Replacing the long-range repulsion in 3-aminoacrolein by a short-range lower bound

The molecule is C₃H₅NO, with the SMILES NC=CC=O. Its five heavy atoms, numbered in that order, have one π orbital each, and the four bonds are 1–2–3–4–5. The Hamiltonian is H = −t Σ hᵢⱼ + Σ εᵢnᵢ + U Σ nᵢ↑nᵢ↓ + Σ Vᵢⱼ(nᵢ − zᵢ)(nⱼ − zⱼ), where hᵢⱼ = Σσ (c†ᵢσ cⱼσ + h.c.) hops along a bond. Here t = 2.4 eV and U = 11.13 eV. The site energy εᵢ is −10 eV on nitrogen 1, −4 eV on oxygen 5, and 0 elsewhere. The core charge zᵢ is 2 on atom 1, and 1 elsewhere. The geometry is idealized as flat, with bonds of 1.4 Å and 120° angles; 1–2–3–4 and 2–3–4–5 are trans. The last sum has each pair of atoms once. At r Å apart, Vᵢⱼ is the Mataga–Nishimoto form U/(1 + Ur/14.4) rounded to 0.01 eV, which at the shortest distances gives 5.35 eV at 1.40 Å, 3.87 eV at 2.425 Å and 2.88 eV at 3.70 Å.

E₀ is the lowest energy of this finite Pariser–Parr–Pople model with six π electrons. How much of the repulsion can a short-range model keep, while staying below it as an operator?

Bounds are rounded outwards (lower ones down, upper ones up), and the uniform repulsion W is rounded down. Errors come from the printed numbers.

Up to one-body terms the repulsion is ½Σᵢⱼ Vᵢⱼnᵢnⱼ, with Vᵢᵢ = U. Its rows are:
atom 1: 11.13, 5.35, 3.87, 2.88, 2.34
atom 2: 5.35, 11.13, 5.35, 3.87, 2.88
atom 3: 3.87, 5.35, 11.13, 5.35, 3.87
atom 4: 2.88, 3.87, 5.35, 11.13, 5.35
atom 5: 2.34, 2.88, 3.87, 5.35, 11.13

Put xᵢ = nᵢ − ρᵢ, with ρ = (1.81, 0.98, 1.08, 0.78, 1.35) rounded from the density of H's numerical ground state, so that Σxᵢ = 0; all eigenvalues below are on such neutral vectors. If V − W is positive semidefinite on them, dropping ½x·(V − W)x can only lower the energy. This is Onsager's argument, and it leaves the repulsion W and a one-body potential. The simpler model's ground state, tried in the full H, also gives an upper bound. A uniform on-site W can be as large as V's least eigenvalue, 5.031 eV, whose charge pattern is (0.20, −0.51, 0.63, −0.51, 0.20). With W = 5.03 eV, the dropped term's mean in H's numerical ground state is spread over V's eigenvectors as follows.

eigenvalue v | ⟨x²⟩ along it | ½(v − 5.03)⟨x²⟩
5.031 | 0.5682 | 0.0003
5.439 | 0.4581 | 0.094
6.995 | 0.2979 | 0.293
10.611 | 0.1329 | 0.371

A small semidefinite program then chooses, for each of two ranges, a W that is positive semidefinite on neutral vectors and makes that mean nearly least, and V − W ⪰ 0 is checked exactly after rounding. The table has each entry where some W isn't 0.

atom or pair | V | W on-site | W up to one bond
1 | 11.13 | 6.29 | 8.63
2 | 11.13 | 4.49 | 7.28
3 | 11.13 | 5.58 | 5.40
4 | 11.13 | 4.21 | 7.22
5 | 11.13 | 6.97 | 8.88
1–2 | 5.35 | 0 | 2.49
2–3 | 5.35 | 0 | 0.58
3–4 | 5.35 | 0 | 0.54
4–5 | 5.35 | 0 | 2.45

Each interacting model's energy is certified by Cholesky factorization in every spin sector, in about 0.01 s. The best determinant found, which breaks spin symmetry with |n↑ − n↓| up to 0.29, gives −19.854 eV, which is 0.938 eV above the last row's upper bound. Errors are measured from that bound, as shares of this correlation energy.

W | largest eigenvalue of V − W | dropped term's mean in H's state | Σ⟨nᵢ↑nᵢ↓⟩ in the simpler model | E₀ ≥ | E₀ ≤ | lower bound's error
none (Hartree) | 10.61 | 4.422 | 1.85 | −26.886 | −17.938 | 650%
uniform on-site | 5.58 | 0.758 | 1.68 | −21.674 | −20.620 | 94%
on-site | 5.05 | 0.512 | 1.68 | −21.387 | −20.681 | 63%
up to one bond | 0.54 | 0.097 | 1.65 | −20.891 | −20.790 | 11%
all of V | 0.00 | 0.000 | 1.64 | −20.793 | −20.792 | –

Cutting V off in the fluctuations x, while keeping the one-body potential, isn't safe. Taking U alone or U and the bonds' Vᵢⱼ as W leaves least eigenvalues of −6.10 and −6.08 eV in V − W, and gives energies of about −17.852 and −20.697 eV, both above E₀.